Zero-point energy of ¹²⁰Sn³⁵Cl⁺ from local energies

The ¹Σ⁺ state of ¹²⁰Sn³⁵Cl⁺, not rotating, is modelled in cm⁻¹ on the whole line by

H = −1.22 d²/dx² + V, V = 38790y² + 100y³ + 2500y⁴, y = 1 − e⁻ˣ < 1.

Here x = 1.4(r − 2.26) for a bond length r in Å, and the reduced mass 27.073 u gives the kinetic coefficient K = 1.22. V was fitted to CCSD(T)/def2-TZVPP energies from 2.07 to 2.58 Å (rms error 1 cm⁻¹ about its unrounded minimum) and made to keep a single well outside that range; the rounded numbers define H.

Enclose the lowest eigenvalue E₀, and test the spectroscopic formulas for ¹²⁰Sn³⁵Cl⁺ against it. All claims are about this model, not about experiment.

Bounds, including any figure marked "at least", are rounded outwards (lower ones down, upper ones up). Slacks and percentages come from the printed numbers.

Expanding, V = 38790(x² − 0.9974x³ + 0.6439x⁴ + …). Perturbation theory then gives levels Y₀₀ + ωₑ(v + ½) − ωₑxₑ(v + ½)², with ωₑ = 2√(1.22·38790) = 435.080682, ωₑxₑ = 1.097355 and Dunham's constant Y₀₀ = 0.029091.

A Morse curve D(y − η)² has levels (2v + 1)√(KD)(1 − η) − K(v + ½)². With D = 38803 and η = −4×10⁻⁶, V minus that curve is about −6.208×10⁻⁷ − 0.3104y − 13y² + 100y³ + 2500y⁴, which is at least −0.021 (lowest at y = 0.044). So

E₀ ≥ √(1.22·38803)·1.000004 − 1.22/4 − 0.021 ≥ 217.251.

For A = d/dx + W(y), H = K A†A + U with U = V − KW² + K(1 − y)dW/dy, so E₀ ≥ min U. A linear W repeats the Morse comparison. A term wy² in W would cancel the 100y³ at w ≈ 0.230, and keeps U bounded below for |w| < √(2500/1.22) = 45.3. Take

W = −0.4987 + 178.34y + 0.23y²,
U ≈ 217.2714 − 0.004494y − 12.57y² − 0.08441y³ + 2500y⁴.

U has minima 217.2558 at y = −0.050 and 217.2553 at y = 0.050, so E₀ ≥ 217.255. That removes 9.1% of the Morse bound's slack. It is still 0.040 under the best upper bound below, 217.2949472. In an uncertified grid solution the discarded K⟨A†A⟩ accounts for 2.1×10⁻⁵ cm⁻¹, and the rest is the mean of U above the bound.

From above, take φ = exp(−177.9x − 178.4e⁻ˣ). Integrating by parts, 356.8⟨yⁿ⁺¹⟩ = (1 − n)⟨yⁿ⟩ + n⟨yⁿ⁻¹⟩, so ⟨y⟩ = 0.002803, ⟨y²⟩ = 0.0028026905830, ⟨y³⟩ = 7.8551×10⁻⁶ and ⟨y⁴⟩ = 2.352119×10⁻⁵. The kinetic energy is 1.22·177.9/2, and

E₀ ≤ ⟨H⟩ ≈ 108.51900000 + 108.71636771 + 0.00078551 + 0.05880298, at most 217.2949563.

The local energy Hφ/φ ≈ 217.343 − 38.4y² + 100y³ + 2500y⁴ has variance σ² = 0.011013. Also V ≥ 38800y² − 1, which puts E₁ above 648.9. Temple's inequality, E₀ ≥ ⟨H⟩ − σ²/(E₁ − ⟨H⟩), then lowers ⟨H⟩ by 0.011013/(648.9 − 217.2949563) ≈ 0.00002552, to E₀ ≥ 217.2949306.

Now multiply φ by a polynomial F(y). Any positive ψ gives Barta's bound E₀ ≥ min Hψ/ψ, which is the factorization with W = −ψ′/ψ; a linear program chooses F for it. Temple's bound uses the F of lowest energy (Ritz's). Each slack is the distance below 217.2949472, relative to the anharmonic shift |E₀ − ωₑ/2| = 0.245.

degree ≤ | Barta | slack | Temple | slack | Ritz (upper) | time
0 | 217.10 | 80% | 217.2949306 | 0.0068% | 217.2949563 | 200 ms
2 | 217.253 | 17% | 217.294930 | 0.0070% | 217.2949530 | 400 ms
4 | 217.254 | 17% | 217.2949469 | 0.00012% | 217.2949473 | 500 ms
6 | 217.29405 | 0.37% | 217.2949471 | 4.1×10⁻⁵% | 217.2949472 | 700 ms
8 | 217.294930 | 0.0070% | 217.2949471 | 4.1×10⁻⁵% | 217.2949472 | 2.4 s

Barta's certificate for degree ≤ 6 is F = 1 − 0.0011022y + 0.02005y² − 0.0531y³ − 1.483y⁴ − 1.054y⁵ + 1.58y⁶. Its local energy dips to 217.294079 at y = −0.102, 217.294053 at y = −0.007 and 217.294053 at y = 0.082, while φ has an rms width of 0.053 in y. Sturm's theorem shows that neither F nor (H − 217.29405)(Fφ)/φ has a root with y ≤ 1.

No Barta bound in the table passes Temple's for φ alone. For ¹²⁰Sn³⁵Cl⁺ the best enclosure is 217.2949471 ≤ E₀ ≤ 217.2949472 cm⁻¹. Hence ωₑ/2 = 217.540 is too high by at least 0.24, ωₑ/2 − ωₑxₑ/4 = 217.2660 is too low by at least 0.028 and ωₑ/2 − ωₑxₑ/4 + Y₀₀ = 217.295093 is too high by at least 0.00014.

Gaps and ratios use the printed bounds unless stated. Intermediate decimals and uncertified values are each rounded from full precision. The final lower bound is the table's at degree 6, and the worked certificates are lower rungs.